Density-matrix bounds for NS₂⁺ as S1–N–S2 bends, (8e, 6o)

The model geometry is linear, with these bond lengths in Å: each N–S 1.50. From there the angle S1–N–S2 is set to θ = 90°, 105°, 120°, 135°, 150°, 165° and 180°. At each point H is the Coulomb Hamiltonian of 8 electrons in the 6 natural orbitals of a ¹A₁ CASSCF/def2-SVP solution, with 15 inner orbitals (7 a₁, 1 a₂, 1 b₁, 6 b₂) kept full. This finite model is defined by its integrals in double precision, and its lower bounds say nothing about the continuum.

Orbitals at 165° (C2v labels; main atomic weights):
1 (b₁): π(N–S); N 2p 63%, S 3p 36%
2 (a₁): in-plane π(N–S); N 2p 62%, S 3p 36%
3 (a₂): nonbonding π; S 3p 100%
4 (b₂): nonbonding; S 3p 100%
5 (a₁): in-plane π*(N–S); S 3p 63%, N 2p 35%
6 (b₁): π*(N–S); S 3p 63%, N 2p 36%

E(θ) is H's lowest singlet eigenvalue, in millihartree (mEh) from −848.818 hartree. The correlation energy will mean its depth below the restricted Hartree–Fock solution of H that is reached from Φ, the closed-shell determinant of these orbitals with most weight in that state. How do the lower bounds hold up along this path, and do MP2 or coupled cluster fall below them?

Energy bounds are rounded outwards (lower ones down, upper ones up), and MP2, CCSD and CCSD(T) energies towards E. The bounds' gaps, and the percentages that follow, come from the printed numbers.

⟨H⟩ is linear in the one- and two-electron density matrices (the moments), so its minimum under conditions that every state obeys is a lower bound, here certified in interval arithmetic. The minimizing moments are called the optimum. With annihilators a, occupations n = a†a and their total N, ⟨B†B⟩ ≥ 0 for any linear combination B of monomials aa (D), a†a† (Q) or a†a (G). For aaa (T1) or a†aa (T2), the three-electron terms cancel in ⟨B†B + BB†⟩ ≥ 0. The moments are spin-invariant, and obey the sum rules ⟨X(N − 8)⟩ = ⟨XS_z⟩ = 0 for X = 1 or a†a.

Full CI gives the trial state Ψ (¹A₁), which is numerically exact, so the gaps below are the lower bounds' own slack.
θ | natural occupations | weight of Φ | correlation energy | E ≤
90° | 2.00 1.97 1.91 1.89 0.12 0.12 | 0.89 | 81.0 | 15.243
105° | 1.99 1.97 1.88 1.67 0.34 0.14 | 0.77 | 111 | 10.48
120° | 1.96 1.96 1.88 1.60 0.44 0.16 | 0.71 | 143 | −20.17
135° | 1.96 1.95 1.88 1.82 0.22 0.16 | 0.82 | 127 | −72.49
150° | 1.96 1.96 1.88 1.86 0.18 0.16 | 0.84 | 122 | −103.62
165° | 1.96 1.96 1.88 1.88 0.16 0.16 | 0.85 | 119 | −119.47
180° | 1.96 1.96 1.88 1.88 0.16 0.16 | 0.85 | 118 | −124.31

Lower bounds, with each gap as a share of the correlation energy:
θ | DQ | DQG | DQG+T1 | DQG+T1+T2
90° | −182.1 (244%) | 9.15 (7.5%) | 11.14 (5.1%) | 14.164 (1.3%)
105° | −250 (235%) | −2.34 (12%) | 1.29 (8.3%) | 8.36 (1.9%)
120° | −258 (166%) | −35.79 (11%) | −34.60 (10%) | −24.32 (2.9%)
135° | −296 (176%) | −85.09 (9.9%) | −84.12 (9.2%) | −75.93 (2.7%)
150° | −322 (179%) | −114.70 (9.1%) | −113.82 (8.4%) | −106.47 (2.3%)
165° | −336 (182%) | −129.67 (8.6%) | −128.86 (7.9%) | −122.01 (2.1%)
180° | −340 (183%) | −134.21 (8.4%) | −133.41 (7.7%) | −126.74 (2.1%)
mean seconds | 0.07 | 0.1 | 0.2 | 0.6

Next is the DQG optimum, uncertified. An eigenvalue is the least value of a condition's mean square over B with coefficients of norm 1 (– if above −10⁻⁵).
θ | DQG gap | largest difference from Ψ's occupations | T1 eigenvalue | T2 eigenvalue | gap closed by T1
90° | 6.093 | 0.035 | −0.013 | −0.024 | 33%
105° | 12.82 | 0.060 | −0.025 | −0.046 | 28%
120° | 15.62 | 0.060 | −0.014 | −0.030 | 7.6%
135° | 12.60 | 0.045 | −0.011 | −0.020 | 7.7%
150° | 11.08 | 0.036 | −0.0088 | −0.016 | 7.9%
165° | 10.20 | 0.033 | −0.0078 | −0.015 | 7.9%
180° | 9.90 | 0.032 | −0.0076 | −0.014 | 8.1%

At 90°, Ψ has the leading weights |222200⟩ 0.887, |221111⟩ 0.041, |222020⟩ 0.030 (digits are occupations of that point's natural orbitals, in order). The DQG optimum violates T2, for example on orbitals 4, 5 [nonbonding] and 6 [π*(N–S)]. Take B₁ = a†₆↓a₅↑a₄↓ and B₂ = a†₆↑a₅↑a₄↑ (braces are anticommutators).
rounded mean of | Ψ | DQG
{B₁†, B₁} = n₄↓n₅↑(1−n₆↓) + (1−n₄↓)(1−n₅↑)n₆↓ = n₆↓ + n₄↓n₅↑ − n₄↓n₆↓ − n₅↑n₆↓ | 0.015 | 0.004
{B₂†, B₂} = n₄↑n₅↑(1−n₆↑) + (1−n₄↑)(1−n₅↑)n₆↑ | 0.009 | 0.003
{B₁†, B₂} = −[n₅↑ + (1−n₅↑)]a†₄↓a†₆↑a₆↓a₄↑ = −a†₄↓a†₆↑a₆↓a₄↑ | −0.006 | −0.012
In the last column the cross term's size exceeds the Cauchy–Schwarz limit √(0.004×0.003) = 0.003. For B = B₁ + B₂, ⟨B†B + BB†⟩ = 0.004 + 0.003 − 2×0.012 = −0.017, against 0.012 in Ψ. Alone, this 2×2 block, the better of two tried, gives E ≥ 9.38, closing 3.8% of the gap.

At 120°, where the DQG gap is largest in mEh, Ψ has the leading weights |222200⟩ 0.715, |222020⟩ 0.161, |221111⟩ 0.043. The DQG optimum violates T2, for example on orbitals 3 [nonbonding π], 4 [nonbonding], 5 [in-plane π*(N–S)] and 6 [π*(N–S)]. Take B₁ = a†₅↓a₆↑a₄↓ and B₂ = a†₅↓a₅↑a₃↓.
rounded mean of | Ψ | DQG
{B₁†, B₁} = n₄↓(1−n₅↓)n₆↑ + (1−n₄↓)n₅↓(1−n₆↑) = n₅↓ − n₄↓n₅↓ + n₄↓n₆↑ − n₅↓n₆↑ | 0.208 | 0.251
{B₂†, B₂} = n₃↓n₅↑(1−n₅↓) + (1−n₃↓)(1−n₅↑)n₅↓ | 0.023 | 0.004
{B₁†, B₂} = [(1−n₅↓) + n₅↓]a†₄↓a†₆↑a₅↑a₃↓ = a†₄↓a†₆↑a₅↑a₃↓ | 0.040 | 0.053
In the last column the cross term's size exceeds the Cauchy–Schwarz limit √(0.251×0.004) = 0.032. For B = B₁ − 4B₂, ⟨B†B + BB†⟩ = 0.251 + 16×0.004 − 8×0.053 = −0.109, against 0.256 in Ψ. Alone, this 2×2 block gives E ≥ −35.75, closing 0.3% of the gap.

That optimum also violates T1, for example on orbitals 2 [π(N–S)], 3 [nonbonding π] and 6 [π*(N–S)]. Take B₁ = a₃↑a₂↓a₂↑, B₂ = a₆↑a₃↓a₂↑ and B₃ = a₆↓a₆↑a₃↑.
rounded mean of | Ψ | DQG
{B₁†, B₁} = n₂↑n₂↓n₃↑ + (1−n₂↑)(1−n₂↓)(1−n₃↑) = 1 − n₂↑ − n₂↓ − n₃↑ + n₂↑n₂↓ + n₂↑n₃↑ + n₂↓n₃↑ | 0.9079 | 0.8794
{B₂†, B₂} = n₂↑n₃↓n₆↑ + (1−n₂↑)(1−n₃↓)(1−n₆↑) | 0.0230 | 0.0295
{B₃†, B₃} = n₃↑n₆↑n₆↓ + (1−n₃↑)(1−n₆↑)(1−n₆↓) | 0.0116 | 0.0174
{B₁†, B₂} = [n₂↑ + (1−n₂↑)]a†₂↓a†₃↑a₆↑a₃↓ = a†₂↓a†₃↑a₆↑a₃↓ | −0.0040 | −0.0142
{B₁†, B₃} = [n₃↑ + (1−n₃↑)]a†₂↑a†₂↓a₆↓a₆↑ = a†₂↑a†₂↓a₆↓a₆↑ | −0.0881 | −0.1202
{B₂†, B₃} = −[n₆↑ + (1−n₆↑)]a†₂↑a†₃↓a₆↓a₃↑ = −a†₂↑a†₃↓a₆↓a₃↑ | 0.0040 | 0.0142
For B = B₁ − 2B₂ + 6B₃, the last column gives ⟨B†B + BB†⟩ = 0.8794 + 4×0.0295 + 36×0.0174 + 4×0.0142 − 12×0.1202 − 24×0.0142 = −0.1026, against 0.2803 in Ψ. Alone, this 3×3 block gives E ≥ −35.76, closing 0.2% of the gap.

At 165°, Ψ has the leading weights |222200⟩ 0.849, |221111⟩ 0.044, |222020⟩ 0.030. The DQG optimum violates T2, for example on orbitals 1 [π(N–S)], 3 [nonbonding π], 5 [in-plane π*(N–S)] and 6 [π*(N–S)]. Take B₁ = a†₅↓a₆↑a₅↑, B₂ = a†₃↓a₆↑a₃↑ and B₃ = a†₁↓a₆↑a₁↑.
rounded mean of | Ψ | DQG
{B₁†, B₁} = n₅↑(1−n₅↓)n₆↑ + (1−n₅↑)n₅↓(1−n₆↑) = n₅↓ − n₅↑n₅↓ + n₅↑n₆↑ − n₅↓n₆↑ | 0.0234 | 0.0118
{B₂†, B₂} = n₃↑(1−n₃↓)n₆↑ + (1−n₃↑)n₃↓(1−n₆↑) | 0.0045 | 0.0063
{B₃†, B₃} = n₁↑(1−n₁↓)n₆↑ + (1−n₁↑)n₁↓(1−n₆↑) | 0.0026 | 0.0037
{B₁†, B₂} = [n₆↑ + (1−n₆↑)]a†₃↓a†₅↑a₅↓a₃↑ = a†₃↓a†₅↑a₅↓a₃↑ | 0.0056 | 0.0104
{B₁†, B₃} = [n₆↑ + (1−n₆↑)]a†₁↓a†₅↑a₅↓a₁↑ = a†₁↓a†₅↑a₅↓a₁↑ | 0.0014 | 0.0053
{B₂†, B₃} = [n₆↑ + (1−n₆↑)]a†₁↓a†₃↑a₃↓a₁↑ = a†₁↓a†₃↑a₃↓a₁↑ | −0.0021 | −0.0034
For B = B₁ − B₂ − B₃, the last column gives ⟨B†B + BB†⟩ = 0.0118 + 0.0063 + 0.0037 − 2×0.0104 − 2×0.0053 − 2×0.0034 = −0.0164, against 0.0123 in Ψ. Alone, this 3×3 block gives E ≥ −129.48, closing 1.9% of the gap.

That optimum also violates T1, for example on orbitals 1 [π(N–S)], 3 [nonbonding π] and 6 [π*(N–S)]. Take B₁ = a₃↑a₁↓a₁↑, B₂ = a₆↑a₃↓a₁↑ and B₃ = a₆↓a₆↑a₃↑.
rounded mean of | Ψ | DQG
{B₁†, B₁} = n₁↑n₁↓n₃↑ + (1−n₁↑)(1−n₁↓)(1−n₃↑) = 1 − n₁↑ − n₁↓ − n₃↑ + n₁↑n₁↓ + n₁↑n₃↑ + n₁↓n₃↑ | 0.9119 | 0.9024
{B₂†, B₂} = n₁↑n₃↓n₆↑ + (1−n₁↑)(1−n₃↓)(1−n₆↑) | 0.0257 | 0.0278
{B₃†, B₃} = n₃↑n₆↑n₆↓ + (1−n₃↑)(1−n₆↑)(1−n₆↓) | 0.0121 | 0.0158
{B₁†, B₂} = [n₁↑ + (1−n₁↑)]a†₁↓a†₃↑a₆↑a₃↓ = a†₁↓a†₃↑a₆↑a₃↓ | −0.0068 | −0.0102
{B₁†, B₃} = [n₃↑ + (1−n₃↑)]a†₁↑a†₁↓a₆↓a₆↑ = a†₁↑a†₁↓a₆↓a₆↑ | −0.0868 | −0.1139
{B₂†, B₃} = −[n₆↑ + (1−n₆↑)]a†₁↑a†₃↓a₆↓a₃↑ = −a†₁↑a†₃↓a₆↓a₃↑ | 0.0068 | 0.0102
For B = B₁ − 2B₂ + 7B₃, the last column gives ⟨B†B + BB†⟩ = 0.9024 + 4×0.0278 + 49×0.0158 + 4×0.0102 − 14×0.1139 − 28×0.0102 = −0.0516, against 0.2292 in Ψ. Alone, this 3×3 block gains next to nothing.

MP2, CCSD (iterated from the CISD amplitudes) and CCSD(T) are floating-point values for the same H, on the restricted Hartree–Fock solution that Φ relaxes to.
θ | HOMO–LUMO gap (hartree) | MP2 | CCSD | CCSD(T)
90° | 0.39 | 36.0 | 19.0 | 16.59
105° | 0.30 | 40.7 | 15.8 | 12.37
120° | 0.25 | 10.9 | −2.9 | −19.78
135° | 0.32 | −52.9 | −56.3 | −70.2
150° | 0.36 | −87.3 | −88.5 | −101.5
165° | 0.38 | −104.5 | −104.9 | −117.50
180° | 0.38 | −109.7 | −109.9 | −122.3
All the values shown lie above the upper bounds, and so above E.

One point's lower bound and another's upper bound enclose E(90°) − E(180°), which the trial energies put at 139.553.
conditions | at least | at most | width over that
DQG | 9.15 − (−124.31) = 133.46 | 15.243 − (−134.21) = 149.453 | 11%
DQG+T1 | 11.14 − (−124.31) = 135.45 | 15.243 − (−133.41) = 148.653 | 9.5%
DQG+T1+T2 | 14.164 − (−124.31) = 138.474 | 15.243 − (−126.74) = 141.983 | 2.5%
DQG+T1+T2 proves that 180° is the lowest of these points in this orbital space, whereas DQG+T1 cannot rule out 165°.